Lowest level of a quantum-well structure with 250 meV barriers

In this cross-section the outer rectangles reach to infinity. The inner columns are 5, 6 and 6 nm wide, and the inner rows, from the top, 8, 6 and 3 nm high.

  1    2   [3]   4    5
  6   [7]  [8]  [9]  10
[11] [12]  13  [14]  15
 16  [17]  18  [19]  20
 21   22   23   24   25

Brackets mark the well material, with V = 0 and effective mass m = 0.045. Elsewhere V = 250 meV and m = 0.08. Bound the lowest level E of −∇·c∇ + V in the plane, where c = (38.1/m) meV·nm², and its binding energy below the continuum of the quantum wells. Then bound the probabilities of some well-occupied rectangles.

Bounds, including those on the binding energy and probabilities, are rounded outwards (lower ones down, upper ones up). Gaps, binding energies and the probabilities' ranges come from the printed bounds.

In meV and nm, c = 846.7 in the well and 476.3 outside. Motion along any one column or row costs at least that line's one-dimensional lowest level ε.

line | well widths | ε ≥
column 1, 6, 11, 16, 21 | 6 nm | 71.3
column 2, 7, 12, 17, 22 | 17 nm | 17.4
column 3, 8, 13, 18, 23 | unbounded | 0
column 4, 9, 14, 19, 24 | 17 nm | 17.4
column 5, 10, 15, 20, 25 | no well | 250
row 1, 2, 3, 4, 5 | 6 nm | 71.3
row 6, 7, 8, 9, 10 | 17 nm | 17.4
row 11, 12, 13, 14, 15 | unbounded and 6 nm | 0
row 16, 17, 18, 19, 20 | 5 nm and 6 nm | 71.2
row 21, 22, 23, 24, 25 | no well | 250

The outermost lines put the continuum's edge between 71.323 and 71.324. With ε as the potential along the other axis, and the smaller c throughout, the adiabatic bound is E ≥ 17.8 by columns and 21.7 by rows. Hard walls around a 17×8 nm rectangle give E ≤ 846.7×353π²/18496 ≤ 159.5, too high to show binding.

Hersch's method gives each shared border its own number p, and adds p∫ψ² over that border to the energy on one side and −p∫ψ² on the other, which changes nothing in total. Each rectangle then separates into intervals with these Robin coefficients at their ends (c∂ψ/∂n + pψ = 0), and E is at least the lowest rectangle's level. The table gives each interval's two coefficients and its ground state, with rounded constants and coordinates measured within the rectangle, and adds up the exact levels, each rounded down.

rectangle | x ends: ground state | y ends: ground state | level ≥
1 | (open, −275): exp(0.577x) | (−145, open): exp(−0.304y) | 250 − 158.8 − 44.2 = 47.0
2 | (275, −245): sinh(0.514x + 1.4) | (−190, open): exp(−0.399y) | 250 − 125.9 − 75.9 = 48.2
3 | (245, 240): cos(0.271x − 0.82) | (−115, open): exp(−0.136y) | 62.1 − 15.7 = 46.4
4 | (−240, 135): cosh(0.505(6−x) + 0.64) | (−195, open): exp(−0.409y) | 250 − 121.3 − 79.9 = 48.8
5 | (−135, open): exp(−0.283x) | (−280, open): exp(−0.588y) | 250 − 38.3 − 164.7 = 47.0
6 | (open, −265): exp(0.556x) | (−160, 145): cosh(0.336(8−y) + 1.5) | 250 − 147.5 − 53.9 = 48.6
7 | (265, −45): sin(0.156x + 0.46) | (80, 190): cos(0.175y − 0.49) | 20.6 + 26.0 = 46.6
8 | (45, 50): cos(0.133x − 0.38) | (230, 115): cos(0.195y − 0.95) | 14.9 + 32.1 = 47.0
9 | (−50, 325): sin(0.137(6−x) + 0.34) | (120, 195): cos(0.190y − 0.64) | 15.8 + 30.6 = 46.4
10 | (−325, open): exp(−0.682x) | (40, 280): sin(0.204(8−y) + 0.33) | 250 − 221.8 + 19.7 = 47.9
11 | (open, −95): exp(0.112x) | (295, 160): cos(0.260y − 0.93) | −10.7 + 57.1 = 46.4
12 | (95, 180): cos(0.236x − 0.44) | (180, −80): sinh(0.0181y + 0.085) | 47.0 − 0.3 = 46.7
13 | (−180, −170): cosh(0.429(6−x) − 1.2) | (−10, −230): cosh(0.486y − 0.043) | 250 − 87.7 − 112.6 = 49.7
14 | (170, 310): cos(0.265x − 0.65) | (200, −120): sinh(0.122y + 0.57) | 59.5 − 12.7 = 46.8
15 | (−310, open): exp(−0.651x) | (105, −40): sin(0.0576y + 0.26) | 250 − 201.8 + 1.5 = 49.7
16 | (open, −95): exp(0.199x) | (270, −295): cosh(0.621y + 1.5) | 250 − 19.0 − 183.6 = 47.4
17 | (95, 345): cos(0.274x − 0.39) | (345, −180): sinh(0.135y + 0.34) | 63.4 − 15.4 = 48.0
18 | (−345, −335): cosh(0.734(6−x) − 1.9) | (220, 10): cos(0.335y − 0.94) | 250 − 257.0 + 53.5 = 46.5
19 | (335, 305): cos(0.300x − 0.92) | (340, −200): sinh(0.185y + 0.50) | 76.1 − 29.0 = 47.1
20 | (−305, open): exp(−0.640x) | (235, −105): sinh(0.118y + 0.24) | 250 − 195.4 − 6.7 = 47.9
21 | (open, −155): exp(0.325x) | (open, −270): exp(0.567y) | 250 − 50.5 − 153.1 = 46.4
22 | (155, 200): cos(0.334x − 0.77) | (open, −345): exp(0.724y) | 250 + 53.1 − 250.0 = 53.1
23 | (−200, −180): cosh(0.458(6−x) − 1.2) | (open, −220): exp(0.462y) | 250 − 99.8 − 101.7 = 48.5
24 | (180, 200): cos(0.305x − 0.89) | (open, −340): exp(0.714y) | 250 + 44.4 − 242.8 = 51.6
25 | (−200, open): exp(−0.420x) | (open, −235): exp(0.493y) | 250 − 84.0 − 116.0 = 50.0

Hence E ≥ 46.4, set by rectangles 3, 9, 11 and 21. Subdividing tightens this. Each row below uses the optimal p on its grid for the lower bound, and Rayleigh–Ritz with piecewise biquadratic functions for the upper one. Those end in exponential tails.

parts per inner side | per open side | numbers p | lower | upper | gap/binding | time
1 | 1 | 40 | 46.91 | 54.18 | 34% | 10 ms
2 | 2 | 180 | 48.99 | 50.31 | 6.2% | 30 ms
4 | 4 | 760 | 49.66 | 49.97 | 1.4% | 0.1 s
8 | 8 | 3120 | 49.866 | 49.945 | 0.37% | 0.5 s
16 | 17 | 13284 | 49.923 | 49.943 | 0.094% | 3.2 s

It binds by 21.380 to 21.401 meV (the table divides by the first), where the adiabatic bound allows 49.7 and the certificate 25.0.

Add a potential ±v where the ground state has probability P. As a trial state it gives E(±v) ≤ E ± vP, so with E ≤ 49.943, Hersch's lower bounds on E(+v) and E(−v) confine P.

place | v | E(+v) ≥ | E(−v) ≥ | proved range of P | best trial state
8 | 5 | 51.594 | 48.061 | 33.0% to 37.7% | 35.4%
9 | 5 | 50.720 | 48.925 | 15.5% to 20.4% | 18.0%
7 | 5 | 50.599 | 49.074 | 13.1% to 17.4% | 15.2%
3 | 5 | 50.403 | 49.251 | 9.2% to 13.9% | 11.4%
the barrier | 5 | 50.226 | 49.500 | 5.6% to 8.9% | 7.3%